Uncertainty principles compared for a Coulomb-plus-quartic potential in three dimensions

(a) A particle in three dimensions has H = −∇² + V with V = r⁴/2 − 1/r (ħ²/2m = 1). E₀ is its lowest energy with angular momentum ℓ = 1. Find which inequalities for the kinetic energy T bound E₀, and how well.
(b) As in (a), with V = r⁴/2 − 10/r.

Bounds are rounded outwards (lower ones down, upper ones up). Gaps and percentages come from the rounded numbers as printed.

(a) Writing ψ = rYf(r), with Y a spherical harmonic, makes f a radial function in 5 dimensions, with ∇²f = f″ + 4f′/r and weight r⁴.

The radial field r^q has divergence (q + 4)r^(q − 1), so Cauchy–Schwarz gives 4T⟨r^(2q)⟩ ≥ (q + 4)²⟨r^(q − 1)⟩². The power means ⟨r^k⟩^(1/k) grow with k.

Hardy, q = −1. T ≥ (9/4)⟨1/r²⟩, so H ≥ U = r⁴/2 − 1/r + 9/(4r²), and
  r²(U − 200/121) = r⁶/2 − 200r²/121 − r + 9/4 = (r − 11/10)²(r⁴/2 + 11r³/10 + 363r²/200 + 1331r/500 + 1053439/605000) + (644049/2420000)(r − 11/15)² ≥ 0
gives E₀ ≥ 200/121 > 1.65.

Coulomb, q = 0. With s = 1/⟨1/r⟩, T ≥ 4/s², while ⟨r⁴⟩ ≥ s⁴ and ⟨1/r⟩ = 1/s. So ⟨H⟩ ≥ F = s⁴/2 − 1/s + 4/s², and
  s²(F − 47/16) = s⁶/2 − 47s²/16 − s + 4 = s(s − 5/4)²(s³/2 + 5s²/4 + 75s/32 + 125/32) + (1621/512)(s − 3637/3242)² + 51463/3319808 ≥ 0
gives E₀ ≥ 47/16 > 2.93.

Heisenberg, q = 1. With s = √⟨r²⟩, T ≥ 25/(4s²). But ⟨1/r⟩ ≥ 1/s points the wrong way for −1/r, so the minimum of s⁴/2 − 1/s + 25/(4s²), about 4.346, is not shown to be a bound.

Sharing T. A share α holds off the attraction, as αT − ⟨1/r⟩ ≥ −1/(16α) by q = 0, and the rest uses q = 1, with s = √⟨r²⟩ and T ≥ 25/(4s²). The best share is near 0.13. For α = 1/6 the rest is at least F = s⁴/2 + 125/(24s²), and
  s²(F − 9/2) = s⁶/2 − 9s²/2 + 125/24 = (s² − 5/3)²(s²/2 + 7/15) + (6/5)(s² − 65/36)² ≥ 0
gives E₀ ≥ −3/8 + 9/2 = 33/8 > 4.12.

Upper bound. The mean energy of any trial state is at least E₀. The state f = e^(−a²r²/2) has ⟨rⁿ⁺²⟩/⟨rⁿ⟩ = (n + 5)/(2a²) and ⟨r⟩ = 8/(3√π·a), and kinetic energy 5a²/2. So ⟨H⟩ = 5a²/2 + 35/(8a⁴) − 4a/(3√π), which has a minimum near a = 1.26, and a = 5/4 gives E₀ ≤ 125/32 + 224/125 − 5/(3√π) < 4.76.

So 4.12 ≤ E₀ ≤ 4.76, a gap of 16% of the kinetic energy (3.93). Numerically (uncertified) E₀ ≈ 4.729. On the same scale the lower bounds 1.65, 2.93 and 4.12 miss it by 78%, 46% and 15%, and the upper by 0.79%.

(b) Hardy, q = −1. T ≥ (9/4)⟨1/r²⟩, so H ≥ U = r⁴/2 − 10/r + 9/(4r²), and
  r²(U + 100/9) = r⁶/2 + 100r²/9 − 10r + 9/4 = (100/9)(r − 9/20)² + r⁶/2 ≥ 0
gives E₀ ≥ −100/9 > −11.112.

Coulomb, q = 0. With s = 1/⟨1/r⟩, T ≥ 4/s², while ⟨r⁴⟩ ≥ s⁴ and ⟨1/r⟩ = 1/s. So ⟨H⟩ ≥ F = s⁴/2 − 10/s + 4/s², and
  s²(F + 49/8) = s⁶/2 + 49s²/8 − 10s + 4 = (s − 3/4)²(s⁴/2 + 3s³/4 + 27s²/32 + 27s/32 + 3477/512) + (59/512)(s − 5/4)² + 5s²/512 ≥ 0
gives E₀ ≥ −49/8 = −6.125.

Heisenberg, q = 1. With s = √⟨r²⟩, T ≥ 25/(4s²). But ⟨1/r⟩ ≥ 1/s points the wrong way for −10/r, so the minimum of s⁴/2 − 10/s + 25/(4s²), about −3.255, is not shown to be a bound. Numerically it lies above E₀.

Sharing T. A share α holds off the attraction, as αT − 10⟨1/r⟩ ≥ −25/(4α) by q = 0, and the rest uses q = 1, with s = √⟨r²⟩ and T ≥ 25/(4s²). The best share is near 0.91. For α = 7/8 the rest is at least F = s⁴/2 + 25/(32s²), and
  s²(F − 5/4) = s⁶/2 − 5s²/4 + 25/32 = (1/2)s²(s² − 1)² + (s² − 7/8)² + 1/64 ≥ 0
gives E₀ ≥ −50/7 + 5/4 = −165/28 > −5.893.

Upper bound. The state f = e^(−ar) has ⟨rⁿ⁺¹⟩/⟨rⁿ⟩ = (n + 5)/(2a), and kinetic energy a². So ⟨H⟩ = a² + 105/(2a⁴) − 5a, which has a minimum near a = 2.96, and a = 3 gives E₀ ≤ 9 + 35/54 − 15 = −289/54 < −5.351.

A more flexible state does better. Take f = (1 + 9r/4)φ with φ = e^(−15r/4), so that f′/φ = −135r/16 − 3/2. Averaging over the normalized φ², ⟨rⁿ⁺¹⟩/⟨rⁿ⟩ = 2(n + 5)/15, so ⟨1/r⟩ = 15/8, ⟨r⟩ = 2/3, ⟨r²⟩ = 8/15, ⟨r⁴⟩ = 1792/3375, ⟨r⁵⟩ = 3584/5625 and ⟨r⁶⟩ = 14336/16875. Then
  norm = ⟨81r²/16 + 9r/2 + 1⟩ = 27/10 + 3 + 1 = 67/10
  kinetic = ⟨18225r²/256 + 405r/16 + 9/4⟩ = 1215/32 + 135/8 + 9/4 = 1827/32
  potential = ⟨81r⁶/32 + 9r⁵/4 + r⁴/2 − 405r/8 − 45 − 10/r⟩ = 1344/625 + 896/625 + 896/3375 − 135/4 − 45 − 75/4 = −632141/6750
and E₀ ≤ (1827/32 − 632141/6750)/(67/10) < −5.456.

So −5.893 ≤ E₀ ≤ −5.456, a gap of 5.3% of the kinetic energy (8.23). Numerically (uncertified) E₀ ≈ −5.4991. On the same scale the lower bounds −11.112, −6.125 and −5.893 miss it by 68%, 7.6% and 4.8%, and the upper bounds −5.351 and −5.456 by 1.8% and 0.52%.